Three spins coupled to three boson modes

X and Z are Pauli matrices, a string is a product of them, and a₁, a₂ and a₃ annihilate bosons. Enclose the lowest eigenvalue E₀ of
  (a) H = −2Z₂Z₃ − X₁ − 2X₂ − X₃ + 4a₁†a₁ + (a₁ + a₁†)(Z₁ + Z₂ + 2Z₃) + a₂†a₂ + (a₂ + a₂†)(−Z₁ + 2Z₃) + 4a₃†a₃ + (a₃ + a₃†)(Z₂ + Z₃)
  (b) H = −2Z₂Z₃ − 3X₁ − X₂ − 3X₃ + a₁†a₁ + (a₁ + a₁†)(Z₁ + Z₂ + Z₃) + 4a₂†a₂ + (a₂ + a₂†)(2Z₁ + Z₃) + 2a₃†a₃ + (a₃ + a₃†)(Z₂ + Z₃)
  (c) H = −2Z₂Z₃ − 2X₁ − 4X₂ − 2X₃ + 2a₁†a₁ + (a₁ + a₁†)(Z₁ + 2Z₂ + 2Z₃) + 4a₂†a₂ + (a₂ + a₂†)(Z₁ + Z₃) + 4a₃†a₃ + (a₃ + a₃†)(2Z₂ + Z₃)
  (d) H = −Z₂Z₃ − 2X₁ − 2X₂ − 4X₃ + a₁†a₁ + (a₁ + a₁†)(Z₁ + Z₂ + 2Z₃) + 2a₂†a₂ + (a₂ + a₂†)(Z₁ − Z₃) + 2a₃†a₃ + (a₃ + a₃†)(Z₂ − Z₃)

Bounds are rounded outwards (lower ones down, upper ones up). Percentages come from the rounded numbers as printed.

(a) A mode of frequency ω that couples to a spin operator Q has ωa†a + (a + a†)Q = ω(a + Q/ω)†(a + Q/ω) − Q²/ω. The first term is nonnegative, and is dropped. Here Q²/ω is
  (Z₁ + Z₂ + 2Z₃)²/4 = 3/2 + (1/2)Z₁Z₂ + Z₁Z₃ + Z₂Z₃, for a₁
  (−Z₁ + 2Z₃)²/1 = 5 − 4Z₁Z₃, for a₂
  (Z₂ + Z₃)²/4 = 1/2 + (1/2)Z₂Z₃, for a₃
so H ≥ −7 + K, with K = −(7/2)Z₂Z₃ − X₁ − 2X₂ − X₃ − (1/2)Z₁Z₂ + 3Z₁Z₃. On any set of mutually anticommuting strings P, Σ⟨P⟩² ≤ 1, because the operator Σ⟨P⟩P has the mean Σ⟨P⟩² and squares to that same number. These inequalities can be added with weights. The weighted sets
  1 × {X₁, Z₁Z₂}
  2 × {X₁, Z₁Z₃}
  3 × {X₃, Z₁Z₃}
  6 × {Z₂Z₃, X₂}
add up to 6⟨Z₂Z₃⟩² + 3⟨X₁⟩² + 6⟨X₂⟩² + 3⟨X₃⟩² + ⟨Z₁Z₂⟩² + 5⟨Z₁Z₃⟩² ≤ 12. By Cauchy–Schwarz, with each squared coupling divided by its coefficient in that sum,
  ⟨K⟩² ≤ 12·((49/4)/6 + 1/3 + 4/6 + 1/3 + (1/4)/1 + 9/5) = 651/10,
so E₀ ≥ −15.0685.

For an upper bound, give the spins (⟨Z⟩, ⟨X⟩) = (0.96, 0.28), (−0.8, 0.6), (−1, 0), so that ⟨Q⟩ is −1.84 for a₁, −2.96 for a₂ and −1.8 for a₃. A coherent state with a = −⟨Q⟩/ω adds −⟨Q⟩²/ω, and ⟨H⟩ = −2·(−0.8)·(−1) − 0.28 − 2·0.6 − 0.25·3.3856 − 8.7616 − 0.25·3.24 = −13.498.

Hence −15.0685 ≤ E₀ ≤ −13.498, a gap of 12% of the trial energy's depth below the mean over all spin states with no bosons (at 0).

(b) Here Q²/ω is
  (Z₁ + Z₂ + Z₃)²/1 = 3 + 2Z₁Z₂ + 2Z₁Z₃ + 2Z₂Z₃, for a₁
  (2Z₁ + Z₃)²/4 = 5/4 + Z₁Z₃, for a₂
  (Z₂ + Z₃)²/2 = 1 + Z₂Z₃, for a₃
so H ≥ −21/4 + K, with K = −5Z₂Z₃ − 3X₁ − X₂ − 3X₃ − 2Z₁Z₂ − 3Z₁Z₃. The weighted sets
  3 × {X₁, Z₁Z₂}
  3 × {X₁, Z₁Z₃}
  1 × {X₃, Z₁Z₃}
  2 × {Z₂Z₃, X₂}
  5 × {Z₂Z₃, X₃}
add up to 7⟨Z₂Z₃⟩² + 6⟨X₁⟩² + 2⟨X₂⟩² + 6⟨X₃⟩² + 3⟨Z₁Z₂⟩² + 4⟨Z₁Z₃⟩² ≤ 14. By Cauchy–Schwarz,
  ⟨K⟩² ≤ 14·(25/7 + 9/6 + 1/2 + 9/6 + 4/3 + 9/4) = 895/6,
so E₀ ≥ −17.4634.

For an upper bound, give the spins (⟨Z⟩, ⟨X⟩) = (−0.96, 0.28), (−1, 0), (−0.96, 0.28), so that ⟨Q⟩ is −2.92 for a₁, −2.88 for a₂ and −1.96 for a₃. Then ⟨H⟩ = −2·(−1)·(−0.96) − 3·0.28 − 3·0.28 − 8.5264 − 0.25·8.2944 − 0.5·3.8416 = −16.1208.

Hence −17.4634 ≤ E₀ ≤ −16.1208, a gap of 8.3% of the trial energy's depth below the mean over all spin states with no bosons (at 0).

(c) Here Q²/ω is
  (Z₁ + 2Z₂ + 2Z₃)²/2 = 9/2 + 2Z₁Z₂ + 2Z₁Z₃ + 4Z₂Z₃, for a₁
  (Z₁ + Z₃)²/4 = 1/2 + (1/2)Z₁Z₃, for a₂
  (2Z₂ + Z₃)²/4 = 5/4 + Z₂Z₃, for a₃
so H ≥ −25/4 + K, with K = −7Z₂Z₃ − 2X₁ − 4X₂ − 2X₃ − 2Z₁Z₂ − (5/2)Z₁Z₃. The weighted sets
  4 × {X₁, Z₁Z₂}
  2 × {X₁, Z₁Z₃}
  3 × {X₃, Z₁Z₃}
  12 × {Z₂Z₃, X₂}
  3 × {Z₂Z₃, X₃}
add up to 15⟨Z₂Z₃⟩² + 6⟨X₁⟩² + 12⟨X₂⟩² + 6⟨X₃⟩² + 4⟨Z₁Z₂⟩² + 5⟨Z₁Z₃⟩² ≤ 24. By Cauchy–Schwarz,
  ⟨K⟩² ≤ 24·(49/15 + 4/6 + 16/12 + 4/6 + 4/4 + (25/4)/5) = 982/5,
so E₀ ≥ −20.2643.

For an upper bound, give the spins (⟨Z⟩, ⟨X⟩) = (−0.96, 0.28), (−0.96, 0.28), (−1, 0), so that ⟨Q⟩ is −4.88 for a₁, −1.96 for a₂ and −2.92 for a₃. Then ⟨H⟩ = −2·(−0.96)·(−1) − 2·0.28 − 4·0.28 − 0.5·23.8144 − 0.25·3.8416 − 0.25·8.5264 = −18.5992.

Hence −20.2643 ≤ E₀ ≤ −18.5992, a gap of 9.0% of the trial energy's depth below the mean over all spin states with no bosons (at 0).

(d) Here Q²/ω is
  (Z₁ + Z₂ + 2Z₃)²/1 = 6 + 2Z₁Z₂ + 4Z₁Z₃ + 4Z₂Z₃, for a₁
  (Z₁ − Z₃)²/2 = 1 − Z₁Z₃, for a₂
  (Z₂ − Z₃)²/2 = 1 − Z₂Z₃, for a₃
so H ≥ −8 + K, with K = −4Z₂Z₃ − 2X₁ − 2X₂ − 4X₃ − 2Z₁Z₂ − 3Z₁Z₃. The weighted sets
  3 × {X₁, Z₁Z₂}
  4 × {X₃, Z₁Z₃}
  3 × {Z₂Z₃, X₂}
  2 × {Z₂Z₃, X₃}
add up to 5⟨Z₂Z₃⟩² + 3⟨X₁⟩² + 3⟨X₂⟩² + 6⟨X₃⟩² + 3⟨Z₁Z₂⟩² + 4⟨Z₁Z₃⟩² ≤ 12. By Cauchy–Schwarz,
  ⟨K⟩² ≤ 12·(16/5 + 4/3 + 4/3 + 16/6 + 4/3 + 9/4) = 727/5,
so E₀ ≥ −20.0582.

For an upper bound, give the spins (⟨Z⟩, ⟨X⟩) = (0.96, 0.28), (0.96, 0.28), (0.96, 0.28), so that ⟨Q⟩ is 3.84 for a₁, 0 for a₂ and 0 for a₃. Then ⟨H⟩ = −0.96·0.96 − 2·0.28 − 2·0.28 − 4·0.28 − 14.7456 = −17.9072.

Hence −20.0582 ≤ E₀ ≤ −17.9072, a gap of 12% of the trial energy's depth below the mean over all spin states with no bosons (at 0).